Bottom of the lowest band, from local energies, in a hexagonal lattice with space group P6/mmm

A particle in the infinite continuum has H = −∇² + V, where

V = −0.1 C₁ − 0.05 C₂
C₁ = cos z
C₂ = [cos x + cos y + cos(x − y)] cos z

The coordinates are the phases bᵢ·r of the cell's reciprocal basis, so ∇² = ∂x² + ∂x∂y + ∂y² + 0.5∂z², with energies in units of ħ²b₁²/2m. Reciprocal vectors G = (h, j, l) have integer entries, and |G|² = h² + hj + j² + 0.5l². Bound the least energy E₀, which is measured from V's mean.

Bounds are rounded outwards (lower ones down, upper ones up). Percentages come from the printed numbers.

Term by term, V ≥ v = −(0.1×1 + 0.05×3) = −0.25. To improve on E₀ ≥ −0.25, write H = (∇ + ∇S)†·(∇ + ∇S) + ε, with S real and periodic. Here ε = V + ∇²S − |∇S|² is the local energy of exp(−S). The first term is nonnegative and annihilates exp(−S), so min ε ≤ E₀ ≤ max ε (Barta).

Build S from C₁ and C₂. Each symmetrized wave C below has −∇²C = tC, so its coefficient in ∇Cᵢ·∇Cⱼ is that in CᵢCⱼ times (tᵢ + tⱼ − t)/2.

wave | t | size at most
C₁ | 0.5 | 1
C₂ | 1.5 | 3
C₃ = cos x + cos y + cos(x − y) | 1 | 3
C₄ = cos 2z | 2 | 1
C₅ = cos(2x − y) + cos(x − 2y) + cos(x + y) | 3 | 3
C₆ = [cos x + cos y + cos(x − y)] cos 2z | 3 | 3
C₇ = cos 2x + cos 2y + cos(2x − 2y) | 4 | 3
C₈ = [cos(2x − y) + cos(x − 2y) + cos(x + y)] cos 2z | 5 | 3
C₉ = [cos 2x + cos 2y + cos(2x − 2y)] cos 2z | 6 | 3

C₁² = 1/2 + (1/2) C₄, so |∇C₁|² = 1/4 − (1/4) C₄
C₁C₂ = (1/2) C₃ + (1/2) C₆, so ∇C₁·∇C₂ = (1/4) C₃ − (1/4) C₆
C₂² = 3/4 + (1/2) C₃ + (3/4) C₄ + (1/2) C₅ + (1/2) C₆ + (1/4) C₇ + (1/2) C₈ + (1/4) C₉, so |∇C₂|² = 9/8 + (1/2) C₃ + (3/8) C₄ − (1/8) C₇ − (1/2) C₈ − (3/8) C₉

For S = s₁C₁ + s₂C₂, ε has mean −0.25 s₁² − 1.125 s₂², and its terms include C₁ times −0.1 − 0.5 s₁ and C₂ times −0.05 − 1.5 s₂.

The coefficients −0.2 and −1/30 would make ∇²S cancel V. Tuned for a term-by-term estimate, S = −0.2 C₁ − 0.033 C₂ gives
ε = −0.011225125 − 0.0005 C₂ − 0.0038445 C₃ + 0.009591625 C₄ + 0.0033 C₆ + 0.000136125 C₇ + 0.0005445 C₈ + 0.000408375 C₉.
The waves add up to at most 0.03580 in size, so E₀ ≥ −0.0471.

Tuned for the true minimum, S = −0.14 C₁ − 0.035 C₂ gives
ε = −0.006278125 − 0.03 C₁ + 0.0025 C₂ − 0.0030625 C₃ + 0.004440625 C₄ + 0.00245 C₆ + 0.000153125 C₇ + 0.0006125 C₈ + 0.000459375 C₉.
At (π, π/2, 0), ε ≈ −0.0337, and subdivision proves −0.0343 ≤ ε ≤ 0.034 everywhere.

Since min ε is concave in S, it can be maximized numerically, and then proved by subdivision. The listed waves join S in order of their terms' sizes in the last ε above. The shortfall is measured from the upper end of −0.01114952 ≤ E₀ ≤ −0.01114951, which Ritz's method and a Schur complement give in 895 fully symmetric functions (the ground state is positive, so it has that symmetry).

waves in S | rounded coefficients of C₁, C₂ | E₀ ≥ | relative shortfall | time
C₁ and C₂ | −0.14, −0.036 | −0.0339 | 204% | 47 ms
+ C₃, C₆ | −0.17, −0.028 | −0.0196 | 76% | 1.1 s
+ C₄, C₈, C₉ | −0.20, −0.033 | −0.0123 | 10% | 0.4 s
+ C₅, C₇ | −0.20, −0.033 | −0.01205 | 8.1% | 0.4 s
+ 9 more from the previous row's ε | −0.20, −0.033 | −0.011174 | 0.22% | 0.7 s
+ 18 more from the previous row's ε | −0.20, −0.033 | −0.01114990 | 0.0035% | 1.3 s

Add one wave to C₁ and C₂ and optimize again, for six of the seven others. C₃ with a rounded coefficient of −0.0069 gives E₀ ≥ −0.0197 (removing 62% of the shortfall), C₄ with 0.0088 gives −0.0254 (37%), C₆ with 0.0021 gives −0.0215 (55%), C₇ with −0.00068 gives −0.0289 (22%), C₈ with 0.00083 gives −0.0284 (24%) and C₉ with 0.00048 gives −0.0295 (19%).

Second-order perturbation theory gives −0.1²×(1/2)/0.5 − 0.05²×(3/4)/1.5 ≈ −0.01125, which is provably too low, by about 0.90% of |E₀|.